Twelve quantum particles joined as a zigzag strip of ten triangles: bounds from springs

Twelve distinguishable particles of mass 1, except that numbers 3 and 10 have mass 10, move in the two-dimensional continuum at zero total momentum. They are bonded along 1–2, 1–3, 2–3, 2–4, 3–4, 3–5, 4–5, 4–6, 5–6, 5–7, 6–7, 6–8, 7–8, 7–9, 8–9, 8–10, 9–10, 9–11, 10–11, 10–12, 11–12, and H = Σpᵢ²/2mᵢ + Σ_bonds v(r), with ħ = 1. Bound the ground-state energy E for v = ln r and v = r⁴.

Bounds are rounded outwards (lower ones down, upper ones up), and the constants in their formulas in the safe direction. Percentages come from the printed numbers.

If the kinetic energy is at least Σap², with each p conjugate to its bond, then E is at least the sum of the lowest levels e(a) of ap² + v. The naive split divides each particle's 1/2m equally among its bonds. Any springs kr²/2 on the bonds give a split that wastes nothing: if their ground state has ⟨r²⟩ = D on a bond, then a = kD²/2 and p = Σₗ⟨rₗ·r⟩pₗ/⟨r²⟩ (optimized Hall–Post). In the tables D, a and e are rounded down in turn, and sums count each bond of a row. For k = 1 the normal modes' z = ω² are 0.103, 0.954, 1.48, 1.51, 2.55, 3.26, 3.78, 4.55, 5.07, 5.61, 5.94, so Σω = ΣD ≈ 18.28.
bonds | naive a | D | a
1–2, 11–12 | 1/4 + 1/6 = 5/12 | 1.0979 | 0.6026
1–3, 10–12 | 1/4 + 1/80 = 21/80 | 0.8134 | 0.3308
2–3, 10–11 | 1/6 + 1/80 = 43/240 | 0.6982 | 0.2437
2–4, 9–11 | 1/6 + 1/8 = 7/24 | 1.0073 | 0.5073
3–4, 9–10 | 1/80 + 1/8 = 11/80 | 0.6424 | 0.2063
3–5, 8–10 | 1/80 + 1/8 = 11/80 | 0.6753 | 0.2280
4–5, 8–9 | 1/8 + 1/8 = 1/4 | 0.9205 | 0.4236
4–6, 7–9 | 1/8 + 1/8 = 1/4 | 0.9577 | 0.4585
5–6, 7–8 | 1/8 + 1/8 = 1/4 | 0.9136 | 0.4173
5–7, 6–8 | 1/8 + 1/8 = 1/4 | 0.9535 | 0.4545
6–7 | 1/8 + 1/8 = 1/4 | 0.9181 | 0.4214

For v = ln r, scaling gives e(a) ≥ 0.526508 + (ln a)/2. The best springs obey k ∝ 1/D, solved by iteration (0.1 s) and rounded.
bond | naive e | e at k = 1 | tuned k | D | a | e
1–2 (×2) | 0.088 | 0.2732 | 0.51 | 1.4158 | 0.5111 | 0.1909
1–3 (×2) | −0.143 | −0.0267 | 0.72 | 0.9992 | 0.3594 | 0.0148
2–3 (×2) | −0.334 | −0.1795 | 0.88 | 0.8154 | 0.2925 | −0.0882
2–4 (×2) | −0.090 | 0.1871 | 0.59 | 1.2174 | 0.4372 | 0.1128
3–4 (×2) | −0.466 | −0.2628 | 1 | 0.7174 | 0.2573 | −0.1523
3–5 (×2) | −0.466 | −0.2127 | 0.95 | 0.7529 | 0.2692 | −0.1297
4–5 (×2) | −0.167 | 0.0970 | 0.66 | 1.0924 | 0.3938 | 0.0605
4–6 (×2) | −0.167 | 0.1366 | 0.6 | 1.1930 | 0.4269 | 0.1009
5–6 (×2) | −0.167 | 0.0895 | 0.63 | 1.1380 | 0.4079 | 0.0781
5–7 (×2) | −0.167 | 0.1322 | 0.6 | 1.1968 | 0.4296 | 0.1040
6–7 | −0.167 | 0.0944 | 0.61 | 1.1733 | 0.4198 | 0.0925
Summing over bonds gives E ≥ −4.325 (naive), 0.5622 (k = 1) and 0.6761 (tuned k). Parabolas α + 1.94 kr²/2 that touch v lie above it, so envelope theory gives Σα + Σω ≤ −13.603 + 15.080 × √1.94, and E ≤ 7.402. A Gaussian with variances sD has ⟨H⟩ ≤ 3.7700/s + 10.5 ln s + 1.5951, so E ≤ 1.340 at s = 0.359. Write it as exp(−ρ²/4s). Any function of this hyperradius ρ sees at most −0.68546∇² + 21 ln ρ − 30.376 in 22 dimensions, the operator that reproduces those terms, so E ≤ 1.261.
Thus 0.6761 ≤ E ≤ 1.261. Relative to ⟨T⟩ = 10.5, the three splits fall short by 53%, 6.7% and 5.6%, and the envelope misses by 58%. Tuning the springs closes 16% of the gap left at k = 1.

For v = r⁴, scaling gives e(a) ≥ 2.34482 a^(2/3). The best springs obey k ∝ D, solved by iteration (0.2 s) and rounded.
bond | naive e | e at k = 1 | tuned k | D | a | e
1–2 (×2) | 1.308 | 1.6728 | 1 | 1.1491 | 0.6602 | 1.7778
1–3 (×2) | 0.961 | 1.1215 | 0.78 | 0.8925 | 0.3106 | 1.0754
2–3 (×2) | 0.745 | 0.9148 | 0.68 | 0.7834 | 0.2086 | 0.8247
2–4 (×2) | 1.031 | 1.4914 | 0.95 | 1.0854 | 0.5595 | 1.5921
3–4 (×2) | 0.624 | 0.8186 | 0.64 | 0.7353 | 0.1730 | 0.7280
3–5 (×2) | 0.624 | 0.8751 | 0.67 | 0.7768 | 0.2021 | 0.8075
4–5 (×2) | 0.930 | 1.3225 | 0.88 | 1.0074 | 0.4465 | 1.3697
4–6 (×2) | 0.930 | 1.3942 | 0.9 | 1.0284 | 0.4759 | 1.4292
5–6 (×2) | 0.930 | 1.3094 | 0.86 | 0.9872 | 0.4190 | 1.3129
5–7 (×2) | 0.930 | 1.3861 | 0.89 | 1.0263 | 0.4687 | 1.4148
6–7 | 0.930 | 1.3179 | 0.86 | 0.9838 | 0.4161 | 1.3068
Summing over bonds gives E ≥ 18.956 (naive), 25.9307 (k = 1) and 25.9710 (tuned k). Parabolas α + 2.76 kr²/2 that touch v lie below it, so envelope theory gives Σα + Σω ≥ −6.968 + 16.795 × √2.76, and E ≥ 20.933. A Gaussian with variances sD has ⟨H⟩ ≤ 4.1990/s + 154.21 s², so E ≤ 26.378 at s = 0.239. Functions of its hyperradius see at most −0.76346∇² + 0.29207 ρ⁴ in 22 dimensions, so E ≤ 26.306.
Thus 25.9710 ≤ E ≤ 26.306. Relative to the best upper bound, the three splits fall short by 28%, 1.4% and 1.3%, and the envelope misses by 20%. Tuning the springs closes 11% of the gap left at k = 1.